Confining the equilibrium size of ¹A₁ in two electrons on charges 1/2, 1, 1, 1 and 1 (centred tetrahedron)

Two electrons move in the continuum around fixed point charges: X(2), X(3), X(4) and X(5) form a regular tetrahedron, at a distance R from X(1) at its centre. In atomic units Ĥ = h₁ + h₂ + 1/r₁₂ + C/R, with h = −∇²/2 − (1/2)/r_X(1) − 1/r_X(2) − 1/r_X(3) − 1/r_X(4) − 1/r_X(5). Here C/R is the centres' exact repulsion, so C is 4·(1/2)/1 + 6·1/1.633 ≈ 5.674. The point group is Td, with X(1) at (0, 0, 0)R and X(2) at (0.58, 0.58, 0.58)R and the others placed by symmetry. E(R) is the lowest level in ¹A₁ (totally symmetric). Where is its minimum, with the shape held fixed?

Bounds are rounded outwards (lower ones down, upper ones up), C is rounded down in the bound for small R, and each chord's constant term comes from its rounded slope. Gaps and the percentage come from the printed numbers, and the gaps are rounded up.

At each size, h is replaced by certified lower bounds on its levels, and 1/r₁₂ by the smaller (Q r₁₂ Q)⁻¹ on a set Q of orbital pairs. That is Bazley's lower bound on E, and it also gives a ρ below the next level. A normalized ψ of K correlated Gaussians gives the upper bound λ, with residual r = (Ĥ − λ)ψ. For a shift c that makes Ĥ + c positive, (Ĥ − E)(Ĥ − ρ)/(Ĥ + c) ≥ 0. This weighted form of Temple's inequality puts E within the gap μ(ρ + c)/(ρ − λ) of λ, for a certified μ ≥ ⟨r|(Ĥ + c)⁻¹|r⟩, rounded up far enough to cover the rounding of λ. An uncertified scan with a small basis locates the well and guides the choice of sizes. At R = 2.7, where ρ = −0.200 and c = 3.199:

K | λ | weighted gap
8 | −0.6905 | 0.00521·2.999/0.4905 ≤ 0.0319
16 | −0.69249 | 0.00107·2.999/0.49249 ≤ 0.00652
32 | −0.692880 | 0.000124·2.999/0.492880 ≤ 0.000755
64 | −0.6929243 | 1.33×10⁻⁵·2.999/0.4929243 ≤ 0.0000810

The well's lowest upper bound is U = −0.6929243, at R = 2.7. Other sizes, each with its own c, can do with fewer Gaussians where they lie well above that:

R | Bazley | ρ | K | λ | weighted gap | best lower bound L | seconds
1.4 | −0.5307 | 0.628 | 8 | −0.5105 | 0.00522·3.475/1.1385 ≤ 0.0160 | −0.5265 | 5.9
2.2 | −0.6955 | 0.003 | 32 | −0.683074 | 0.000121·2.924/0.686074 ≤ 0.000516 | −0.683590 | 21
2.52 | −0.7010 | −0.135 | 64 | −0.6920586 | 1.24×10⁻⁵·2.914/0.5570586 ≤ 0.0000649 | −0.6921235 | 52
2.62 | −0.7012 | −0.175 | 64 | −0.6927786 | 1.35×10⁻⁵·2.96/0.5177786 ≤ 0.0000772 | −0.6928558 | 55
2.7 | −0.7005 | −0.200 | 64 | −0.6929243 | 1.33×10⁻⁵·2.999/0.4929243 ≤ 0.0000810 | −0.6930053 | 52
2.78 | −0.6997 | −0.224 | 64 | −0.6927813 | 1.38×10⁻⁵·3.035/0.4687813 ≤ 0.0000894 | −0.6928707 | 48
2.86 | −0.6989 | −0.248 | 64 | −0.692423 | 1.47×10⁻⁵·3.069/0.444423 ≤ 0.000102 | −0.692525 | 49
3.05 | −0.6963 | −0.295 | 64 | −0.6910600 | 1.34×10⁻⁵·2.945/0.3960600 ≤ 0.0000997 | −0.6911597 | 47
3.4 | −0.6919 | −0.365 | 64 | −0.688306 | 1.36×10⁻⁵·3.067/0.323306 ≤ 0.000130 | −0.688436 | 51
3.7 | −0.6902 | −0.411 | 64 | −0.687206 | 1.40×10⁻⁵·3.156/0.276206 ≤ 0.000160 | −0.687366 | 45
3.9 | −0.6901 | −0.438 | 64 | −0.687576 | 1.50×10⁻⁵·3.208/0.249576 ≤ 0.000193 | −0.687769 | 50
4.3 | −0.6935 | −0.478 | 64 | −0.691429 | 1.59×10⁻⁵·3.303/0.213429 ≤ 0.000247 | −0.691676 | 45
4.47 | −0.6981 | −0.492 | 64 | −0.694330 | 1.07×10⁻⁵·3.339/0.202330 ≤ 0.000177 | −0.694507 | 48
5.6 | −0.7427 | −0.560 | 32 | −0.72690 | 5.92×10⁻⁵·3.527/0.16690 ≤ 0.00126 | −0.72816 | 24

Scaling lengths by R turns R²Ĥ into a kinetic energy plus R times a fixed potential, so R²E is concave and lies above its chords. Between sizes a and b, R²(E − U) is therefore at least its own chord less |U|(R − a)(b − R). Give each size with L > U the reach w = R√((L − U)/|U|), rounded down. By Cauchy–Schwarz, E stays above U between two sizes whose reaches add up to more than the step between them:

R | L − U | w | w + next w, against the step
1.4 | 0.1664243 | 0.686 | 0.941 > 0.8
2.2 | 0.0093343 | 0.255 | 0.3406 > 0.32
2.52 | 0.0008008 | 0.0856 | 0.1116 > 0.1
2.62 | 0.0000685 | 0.026 | —
2.7 | −0.0000810 | no reach | —
2.78 | 0.0000536 | 0.0244 | 0.093 > 0.08
2.86 | 0.0003993 | 0.0686 | 0.2216 > 0.19
3.05 | 0.0017646 | 0.153 | 0.426 > 0.35
3.4 | 0.0044883 | 0.273 | 0.604 > 0.3
3.7 | 0.0055583 | 0.331 | 0.667 > 0.2
3.9 | 0.0051553 | 0.336 | 0.518 > 0.4
4.3 | 0.0012483 | 0.182 | —
4.47 | −0.0015827 | no reach | —
5.6 | −0.0352357 | no reach | —

For small R, uniting the centres and dropping the electrons' repulsion (1s², charge 9/2) gives E ≥ −20.25 + 5.6742/R, which is at least 8.12 up to R = 0.2. Its reach there is 0.713, and 1.399 > 1.2 joins it to R = 1.4. Over R ≤ 4.3, then, E is lowest between R = 2.62 and 2.78 (±3.0%), which proves a local minimum. The chords there, rounded down to R²E ≥ 4.9369548 − 3.6996161R and 5.1665898 − 3.7846661R, keep E above −0.693098 and −0.693093, so that minimum is in [−0.693098, −0.6929243]. E is at least −0.687366 at R = 3.7 and down to −0.72690 or less at 5.6, so a barrier separates the well from the latter size. Scaling a trial function of kinetic energy T from its own size a gives E(R) ≤ T(a/R)² + (λ − T)(a/R). That is weakest between R = 3.4 and 3.7, where T = 0.6668 and 0.6851, and keeps E below −0.686 all the way. So the barrier is between 0.0055583 and 0.007098 high. The minimum is at least 0.306902 above separated centres with one 1s electron on a charge 1 and one 1s electron on another charge 1 (−1/2 − 1/2 = −1). Bazley's bounds alone first exceed U at R = 1.4 and 3.4, going outwards.